Choosing moments to bound the energy of a C₁₂H₈ hydrocarbon with two squares and one octagon in the Hubbard model

The molecule is C₁₂H₈, with the SMILES C1=CC=C2C=CC2=C2C=CC2=C1. Its 12 carbons, numbered in that order, have one π orbital each, and the 14 bonds are 1–2–…–12, 1–12, 4–7 and 8–11. The Hamiltonian is H = −t Σ hᵢⱼ + U Σ nᵢ↑nᵢ↓, where hᵢⱼ = Σσ (c†ᵢσ cⱼσ + h.c.) hops along a bond. Here t = 1 and U = 4, so energies are in units of t.

E₀ is the lowest energy of this finite lattice model with 12 π electrons. Which of 10 families of constraints raise a lower bound on it most cheaply?

Bounds are rounded outwards (lower ones down, upper ones up). Unless stated otherwise, gaps and percentages come from the printed numbers.

The Hückel levels are ±2.476, ±2.010, ±1.651, ±0.887, ±0.491 and ±0.279, so 12 free electrons close a shell below a gap of 0.558, at a total of −15.59. With the interaction, the best determinant found, which breaks spin symmetry with |n↑ − n↓| up to 0.81, gives E₀ ≤ −6.225, and a Lanczos vector of spin 0 over 853,776 determinants gives E₀ ≤ −7.334. Their difference, 1.109, serves as the correlation energy.

A ground state makes the matrix ⟨A†B⟩ positive semidefinite for A, B in any list of operators, and has ⟨A†(Σnᵢ − 12)⟩ = 0, so the least ⟨H⟩ under these conditions is a lower bound. The first list has 1, cᵢσ, nᵢ, nᵢ↑nᵢ↓, cᵢ↑cᵢ↓, the spins Sᵢ and their adjoints. Averaging over spin rotations, particle–hole conjugation and the symmetry (1↔2, 3↔12, 4↔11, 5↔10, 6↔9, 7↔8) leaves 171 unknown moments, and the bound is −15.588, which up to rounding is no better than dropping the interaction. No state has the optimal moments found. They make atom 1 empty, single and double with probabilities p₀ = 0.000, p₁ = 1.000 and p₂ = 0.000, for which Cauchy–Schwarz limits √(⟨h₁₂⟩² + ⟨h₁,₁₂⟩²) to √(8p₁)(√p₀ + √p₂) = 0.00, yet they have √(1.450² + 1.097²) = 1.82.

At atom 4 the equations of motion are
  [c₄↑, H] = −c₃↑ − c₅↑ − c₇↑ + 4n₄↓c₄↑,
  [n₄↓c₄↑, H] = 4n₄↓c₄↑ − (n₄↓c₃↑ − S⁻₄c₃↓ + c†₃↓c₄↑c₄↓) − (n₄↓c₅↑ − S⁻₄c₅↓ + c†₅↓c₄↑c₄↓) − (n₄↓c₇↑ − S⁻₄c₇↓ + c†₇↓c₄↑c₄↓).
They suggest some of these 10 candidates, each taken together with adjoints, spin-rotated images and i ↔ j:
- Hubbard operators: nᵢ↓cᵢ↑ on the 12 atoms
- bond hops: c†ᵢσ cⱼσ′ on the 14 bonds
- spin-dressed electrons: Sᶻᵢcⱼ↑ + S⁻ᵢcⱼ↓ on the 14 bonds
- charge-dressed electrons: nᵢcⱼ↑ on the 14 bonds
- pair-dressed holes: c†ⱼ↓cᵢ↑cᵢ↓ on the 14 bonds
- spin-3/2 operators: S⁺ᵢcⱼ↓ on the 14 bonds
- spin-dressed Hubbard operators: Sᶻᵢ(nⱼ↓ − ½)cⱼ↑ + S⁻ᵢ(nⱼ↑ − ½)cⱼ↓ on the 14 bonds
- distant spin dressings: Sᶻᵢcₖ↑ + S⁻ᵢcₖ↓ on the 16 pairs i, k two bonds apart
- two-site density matrices: ρ ⪰ 0 on the 14 bonds
- three-site density matrices: ρ ⪰ 0 on the 20 connected triples

Each round tries every candidate left. The table gives the share of the remaining gap that it closes, and in brackets the moments that it adds. Of those that close at least 2% and a third of the round's largest share, the best per added moment is kept. A row ends when its family is kept. We stop after six rounds. Figures for sets whose bounds aren't printed use unrounded values.

candidate | round 1 | round 2 | round 3 | round 4 | round 5 | round 6
Hubbard operators | 84% (51) | 77% (43)
bond hops | 69% (254) | 57% (254) | 0% (254) | 11% (244) | 0% (244) | 0% (244)
spin-dressed electrons | 0% (165) | 32% (157) | 53% (227)
charge-dressed electrons | 56% (165) | 36% (157) | 11% (227) | 3% (369) | 2% (369) | 3% (511)
pair-dressed holes | 45% (147) | 20% (147) | 5% (217) | 3% (379) | 1% (379) | 3% (521)
spin-3/2 operators | 0% (115) | 9% (107) | 0% (107) | 21% (77)
spin-dressed Hubbard operators | 0% (185) | 10% (177) | 21% (227) | 33% (359) | 22% (359)
distant spin dressings | 0% (201) | 14% (201) | 36% (281) | 38% (465) | 21% (437) | 27% (603)
two-site density matrices | 31% (8)
three-site density matrices | 66% (364) | 50% (356) | 18% (340) | 24% (290) | 5% (290) | 9% (250)

round | added | moments | largest block | seconds for the kept set | E₀ ≥ | gap/correlation energy
1 | two-site density matrices | 179 | 7 | 0.3 | −13.036 | 514%
2 | Hubbard operators | 222 | 12 | 0.3 | −8.669 | 120%
3 | spin-dressed electrons | 449 | 26 | 0.4 | −7.966 | 57%
4 | spin-3/2 operators | 526 | 26 | 0.6 | −7.834 | 45%
5 | spin-dressed Hubbard operators | 885 | 40 | 1.5 | −7.723 | 35%
6 | distant spin dressings | 1488 | 56 | 3.8 | −7.619 | 26%

The spin-dressed electrons work together with the two-site density matrices: they raise the bound by under 0.001 in round 1, but by 1.812 in round 2. Once the Hubbard operators are in, the gain from bond hops falls from 3.224 to under 0.001. Leaving one family out of the final set multiplies its gap by 1.02 (two-site density matrices), 10 (Hubbard operators), 1.39 (spin-dressed electrons), 1.00 (spin-3/2 operators), 1.39 (spin-dressed Hubbard operators) and 1.36 (distant spin dressings).

Here are some uncertified moments of the optima found, beside the symmetry-averaged trial state's. Some spin correlations are left out.

moment | round 1 | round 2 | round 6 | trial state
⟨n₁↑n₁↓⟩ | 0.055 | 0.089 | 0.100 | 0.100
⟨n₃↑n₃↓⟩ | 0.055 | 0.088 | 0.102 | 0.101
⟨n₄↑n₄↓⟩ | 0.053 | 0.095 | 0.110 | 0.109
⟨n₅↑n₅↓⟩ | 0.035 | 0.074 | 0.087 | 0.089
⟨n₆↑n₆↓⟩ | 0.035 | 0.074 | 0.087 | 0.089
⟨h₁₂⟩ | 1.253 | 1.030 | 1.031 | 1.063
⟨h₁,₁₂⟩ | 1.253 | 1.040 | 0.974 | 0.890
⟨h₃₄⟩ | 1.229 | 0.995 | 1.032 | 1.052
⟨h₄₅⟩ | 1.008 | 0.829 | 0.767 | 0.714
⟨h₄₇⟩ | 0.912 | 0.699 | 0.631 | 0.592
⟨S₁·S₂⟩ | – | – | −0.370 | −0.376
⟨S₁·S₁₂⟩ | – | – | −0.333 | −0.273
⟨S₃·S₄⟩ | – | – | −0.356 | −0.363
⟨S₄·S₅⟩ | – | – | −0.269 | −0.222

The mean occupations per one-electron orbital, each rounded on its own, are:

level | round 1 | round 2 | round 6 | trial state
−2.476 | 1.996 | 1.927 | 1.873 | 1.864
−2.010 | 1.962 | 1.895 | 1.853 | 1.828
−1.651 | 1.992 | 1.855 | 1.823 | 1.799
−0.887 | 1.948 | 1.664 | 1.695 | 1.653
−0.491 | 1.932 | 1.441 | 1.515 | 1.509
−0.279 | 1.990 | 1.269 | 1.353 | 1.393
0.279 | 0.010 | 0.731 | 0.647 | 0.607
0.491 | 0.068 | 0.559 | 0.485 | 0.491
0.887 | 0.052 | 0.336 | 0.305 | 0.347
1.651 | 0.008 | 0.145 | 0.177 | 0.201
2.010 | 0.038 | 0.105 | 0.147 | 0.172
2.476 | 0.004 | 0.073 | 0.127 | 0.136

With the multipliers checked in interval arithmetic, the families kept give −7.619 ≤ E₀ ≤ −7.334. For other values of U, here is the bracket with the first list and Hubbard operators, and the share of it that one more family closes.

U | 1 | 2 | 8 | 16
E₀ ≤ | −12.821 | −10.530 | −4.335 | −2.310
E₀ ≥ | −13.062 | −11.228 | −5.757 | −3.290
bond hops | 0% | 0% | 0% | 0%
spin-dressed electrons | 46% | 52% | 55% | 57%
charge-dressed electrons | 9% | 9% | 15% | 15%
pair-dressed holes | 6% | 5% | 4% | 2%
spin-3/2 operators | 0% | 0% | 0% | 0%
spin-dressed Hubbard operators | 11% | 14% | 41% | 58%
distant spin dressings | 45% | 41% | 28% | 16%
two-site density matrices | 0% | 0% | 0% | 0%
three-site density matrices | 4% | 8% | 31% | 40%